Boundary terms in a cluster bound for the t–J model on the chain at n = 4/5

Spin-½ electrons move on an infinite one-dimensional lattice, and the operators c are projected so that no site is doubly occupied. The bonds are j–(j+1). Each site has two bonds.

  H = Σ_bonds [−t T_ij + J(S_i·S_j − (1/4) n_i n_j)],

with T_ij = Σ_σ (c†_iσ c_jσ + h.c.), n_i = n_i↑ + n_i↓ and S_i the spin at i. Here t = 1 and J = 0.3. There are n = 4/5 electrons per site, and e is the ground-state energy per site.

Take 8 consecutive sites, numbered 1 to 8. Which equalities between the means of equivalent operators raise its lower bound on e most, starting from equal weights?

Bounds are rounded outwards (lower ones down, upper ones up). Gaps and percentages come from the printed numbers.

Averaging a ground state over the lattice's symmetries keeps its energy and gives equivalent terms equal means. So if a cluster operator h has the same total coefficient, for each type of term, as one cell of H − μ Σ n_i, then e − 0.8μ = ⟨h⟩, which is at least the lowest level λ of h over all sectors of particle number and Sᶻ. Each bound has its own best μ, and a cluster's means refer to a mixture of the lowest states of h with the right density. The cluster has the bonds 12 23 34 45 56 67 78. Equal weights give
  h = −(1/7)(T_12 + T_23 + T_34 + T_45 + T_56 + T_67 + T_78) + (3/70)(S_1·S_2 + S_2·S_3 + S_3·S_4 + S_4·S_5 + S_5·S_6 + S_6·S_7 + S_7·S_8) − (3/280)(n_1 n_2 + n_2 n_3 + n_3 n_4 + n_4 n_5 + n_5 n_6 + n_6 n_7 + n_7 n_8) − μ[0.125(n_1 + n_2 + n_3 + n_4 + n_5 + n_6 + n_7 + n_8)],
and e ≥ −0.52835 at μ ≈ 1.35. The largest sector has 560 states. Some of the means that should agree are (uncertified)
  T_12 0.283, T_23 0.461, T_34 0.451, T_45 0.397;
  S_1·S_2 −0.456, S_2·S_3 −0.196, S_3·S_4 −0.206, S_4·S_5 −0.308;
  n_1 n_2 0.693, n_2 n_3 0.526, n_3 n_4 0.517, n_4 n_5 0.560;
  n_1 0.904, n_2 0.789, n_3 0.734, n_4 0.773.

Upper bounds come from trial states. Uncorrelated sites, filled at random, have energy −0.048. A Fermi sea with one fixed spin direction on each site (a net spin of 0.40 per site) gives e ≤ −0.37419. Matrix-product states of bond dimension 16, 40 and 100 give e ≤ −0.50003, −0.50090 and −0.50107. A gap is the distance from a lower bound to −0.50107, relative to the energy −0.048 + 0.50107 = 0.45307 gained over the uncorrelated sites.

If operators F and G are equivalent in the lattice, a multiple of F − G may be added to h, and the best one forces ⟨F⟩ = ⟨G⟩. Below, operators are averaged over the permutations generated by (1 8)(2 7)(3 6)(4 5). For the five types of operator whose means disagree most, among simple ones on up to three orbitals, imposing just the most violated relation gives
  S_2·S_3 − S_1·S_2, with mean 0.260: e ≥ −0.52281;
  n_2 T_13 − n_3 T_24, with mean 0.218: e ≥ −0.52627;
  T_13 − T_24, with mean 0.209: e ≥ −0.52643;
  n_3 S_6·S_7 − n_4 S_7·S_8, with mean 0.201: e ≥ −0.52322;
  n_1 T_56 − n_3 T_78, with mean 0.200: e ≥ −0.52389.
Each step below makes such trials and keeps the best, reoptimizing all coefficients.
step | F | G | ⟨F⟩, ⟨G⟩ before | both after | lower bound | its rise as a share of the starting gap
1 | S_2·S_3 | S_1·S_2 | −0.196, −0.456 | −0.306 | −0.52281 | 20%
2 | n_1 T_67 | n_2 T_78 | 0.395, 0.250 | 0.315 | −0.51810 | 17%
3 | n_4 T_37 | n_2 T_15 | −0.062, −0.164 | −0.109 | −0.51671 | 5.1%
4 | n_1 n_6 | n_2 n_7 | 0.668, 0.602 | 0.651 | −0.51566 | 3.8%
5 | n_3 T_47 | n_4 T_58 | −0.065, −0.143 | −0.103 | −0.51473 | 3.4%
6 | n_1 n_2 | n_4 n_5 | 0.637, 0.549 | 0.611 | −0.51421 | 1.9%
7 | n_2 T_13 | n_3 T_24 | 0.211, 0.131 | 0.168 | −0.51388 | 1.2%
8 | n_1 T_34 | n_2 T_45 | 0.362, 0.326 | 0.344 | −0.51316 | 2.6%
9 | S_2·S_6 | S_1·S_5 | −0.052, −0.086 | −0.066 | −0.51283 | 1.2%

At step 3 the largest mismatch, 0.120 between n_2 T_13 and n_3 T_24, would have gained 0.00071, against 0.00139 for the one kept. Steps 2, 3, 4, 5, 7, 8 and 9 bring in operators that h did not contain. Rounded to three decimals, the final certificate, at μ = 1.319, adds to h
  0.031(S_2·S_3 − S_1·S_2) + 0.034(n_1 T_67 − n_2 T_78) + 0.016(n_4 T_37 − n_2 T_15) + 0.054(n_1 n_6 − n_2 n_7) + 0.015(n_3 T_47 − n_4 T_58) + 0.033(n_1 n_2 − n_4 n_5) + 0.01(n_2 T_13 − n_3 T_24) + 0.039(n_1 T_34 − n_2 T_45) + 0.019(S_2·S_6 − S_1·S_5).
With 0, 1, 2, … electrons the lowest levels are about 0.00, −0.43, −0.83, −1.17, −1.40, −1.532, −1.568, −1.568, −1.536. The proved minimum gives e ≥ −1.56807 + 1.319 × 0.8 = −0.51287. A separate certificate, not shown, has less rounded coefficients, and its own minimum over all particle numbers gives −0.51283.

Optimizing the weights of H's terms imposes 12 relations and gives −0.51094. Whole families, with S_ij = ½ c†_i σ c_j + h.c. (σ being the Pauli matrices), add to that:
family | more relations | lower bound | share of that gap closed
+ S_k·S_ij | 51 | −0.51045 | 5.0%
+ n_k S_i·S_j | 51 | −0.51055 | 4.0%
+ n_k T_ij | 51 | −0.51085 | 0.9%
+ T_ij | 6 | −0.51086 | 0.8%
+ S_i·S_j | 6 | −0.51087 | 0.7%
+ the families on up to two orbitals together | 18 | −0.51083 | 1.1%
The single families' largest mismatches at the optimized weights are S_3·S_28 −0.004 against S_2·S_17 −0.017; n_4 S_5·S_7 −0.021 against n_4 S_1·S_3 −0.029; n_1 T_27 −0.003 against n_2 T_38 −0.024; T_27 0.008 against T_16 −0.014; S_2·S_4 0.006 against S_1·S_3 −0.003.
The families n_i n_j and n_k n_i n_j, with 22 relations in all, gain next to nothing alone and have no row.

The gap 0.00976 of the bound −0.51083 splits among the terms of H by the difference of their uncertified means:
term | coefficient per site | mean in the bound | in the best trial state | part of the gap
T_ij | −1 | 0.3800 | 0.3732 | 0.0068
S_i·S_j | 0.3 | −0.2852 | −0.2750 | 0.0031
n_i n_j | −0.075 | 0.6043 | 0.6057 | −0.0001

Result: −0.51045 ≤ e ≤ −0.50107, a gap of 2.1%. The lower bound comes from adding the family S_k·S_ij, by a separate certificate that is not shown. The best mean-field energy found, −0.37419, is too high by 0.12688 to 0.13626.